The lowest ³Pᵉ level of O⁶⁺, with all forces screened at κ = 1

Two electrons move in continuous space around a fixed nucleus of charge 8. In atomic units,
H = p₁²/2 + p₂²/2 − 8exp(−r₁)/r₁ − 8exp(−r₂)/r₂ + exp(−r₁₂)/r₁₂.
The ³Pᵉ sector has L = 1, even parity and antisymmetry in the positions of 1 and 2. It has no s orbitals, so its continuum starts at E∞, the screened 2p energy of O⁷⁺. Enclose its lowest level E₁, relative to the binding energy B₁ = E∞ − E₁, taking the bound on E₂ from a homotopy.

Bounds and the final range are rounded outwards (lower ends down, upper ends up). Gaps and shortfalls come from the printed numbers, unless stated otherwise.

The start. Dropping exp(−r₁₂)/r₁₂ leaves H(0), two electrons in −8exp(−r)/r. Counting nodes in interval arithmetic gives −2.0971675878 ≤ E∞ ≤ −2.0971675876. Every other orbital with l ≥ 1 lies above −0.050, and twice that exceeds E∞, so below E∞ one electron stays in 2p. Screening raises a level by between 0 and 8:
orbital | Coulomb | screened ≥ | Coulomb + 8
2p | −8.000 | −2.098 | 0
There is no 3p level below −0.05.
Adding E∞, the lowest ³Pᵉ levels of H(0) are at least −4.196 (2p²) and −2.148 (all the rest).

The homotopy. H(t) = H(0) + t exp(−r₁₂)/r₁₂ increases with t, so E₂ ≥ −2.148, which is H(0)'s bound, holds at t = 1 too, with no intermediate step.

Temple and Lehmann. Take the bound on E₂ as ρ = −2.148. No level lies between E₁ and ρ, so (H − E₁)(H + 2.148) ≥ 0. Any ψ with ⟨H⟩ < −2.148 and variance σ² then gives E₁ ≥ ⟨H⟩ − σ²/(−2.148 − ⟨H⟩). Temple's bound uses the lowest Rayleigh–Ritz function, and Lehmann's the function that maximizes the right-hand side, among
ψ = AP(Ω) exp(−4r₁ − 2.8r₂) + AP(Ω − 2) exp(−8.8r₁ − 8.8r₂) − (1 ↔ 2),
where wⱼ = xⱼ + iyⱼ, A = w₁z₂ − z₁w₂, and each P(n) is any polynomial of degree n in r₁, r₂, r₁₂ (absent for n < 0). The table gives the Ritz upper bound, that function's variance, the two lower bounds, and the gap from Lehmann to Ritz.
Ω | terms | Ritz | σ² | Temple | Lehmann | gap/B₁ | seconds
0 | 1 | −3.698 | 0.384 | −3.95 | −3.95 | 0.16 | 0.05
1 | 4 | −3.705 | 0.289 | −3.90 | −3.84 | 0.083 | 0.08
2 | 11 | −3.7222 | 0.00579 | −3.7259 | −3.7249 | 0.0017 | 0.2
3 | 23 | −3.72237 | 0.00218 | −3.7238 | −3.72302 | 4.0e-4 | 0.5
4 | 42 | −3.7224137 | 1.564e-4 | −3.722514 | −3.722473 | 3.6e-5 | 0.8
5 | 69 | −3.7224154 | 2.43e-5 | −3.722431 | −3.7224237 | 5.1e-6 | 2
6 | 106 | −3.722415636 | 2.31e-6 | −3.7224172 | −3.72241645 | 5.0e-7 | 4
Interval arithmetic certifies −3.72241645 ≤ E₁ ≤ −3.722415636, and the upper bound gives the scale B₁ ≈ 1.625.

A certificate of 8 terms:
ψ = (1 − 0.71r₂ + 0.15r₁₂ + 0.31r₂² − 0.39r₁r₂ + 0.42r₁² − 0.036r₁₂² + 0.15r₁r₂²) A exp(−4r₁ − 2.8r₂) − (1 ↔ 2)
has ⟨H⟩ ≈ −3.71863 and σ² ≈ 0.0194. Subtracting 0.0194/1.57063 gives E₁ ≥ −3.7310, which is 0.0053 B₁ short of the upper bound. Refitting without each term in turn, with unrounded coefficients, multiplies the shortfall by 97, 7.1, 5.1, 4.6, 5.0, 6.5, 1.8, 2.4.

Where the slack in E₁ is. By quadrature, each range of the larger distance holds these shares of the Ritz function's probability and variance:
max(r₁, r₂) | probability at Ω = 5 | σ² at Ω = 2 | σ² at Ω = 5
below 0.2 | < 0.1% | 2.1% | 8.3%
0.2 to 0.5 | 6.0% | 52.2% | 31.4%
0.5 to 1 | 52.1% | 24.3% | 46.5%
1 to 3 | 41.9% | 20.6% | 12.5%
above 3 | < 0.1% | 0.8% | 1.3%

What follows. One unit of energy is about 27.211 eV, and the approximate values come from the lower ends. The last 2 columns show how far each lower bound falls short of the best upper one, divided by that level's scale.
k | Bₖ | ≈ Bₖ in eV | H(0) | Lehmann
1 | 1.625248048 to 1.625248863 | 44.2 | 0.29 | 5.0e-7
Any second ³Pᵉ level is bound by at most 0.051.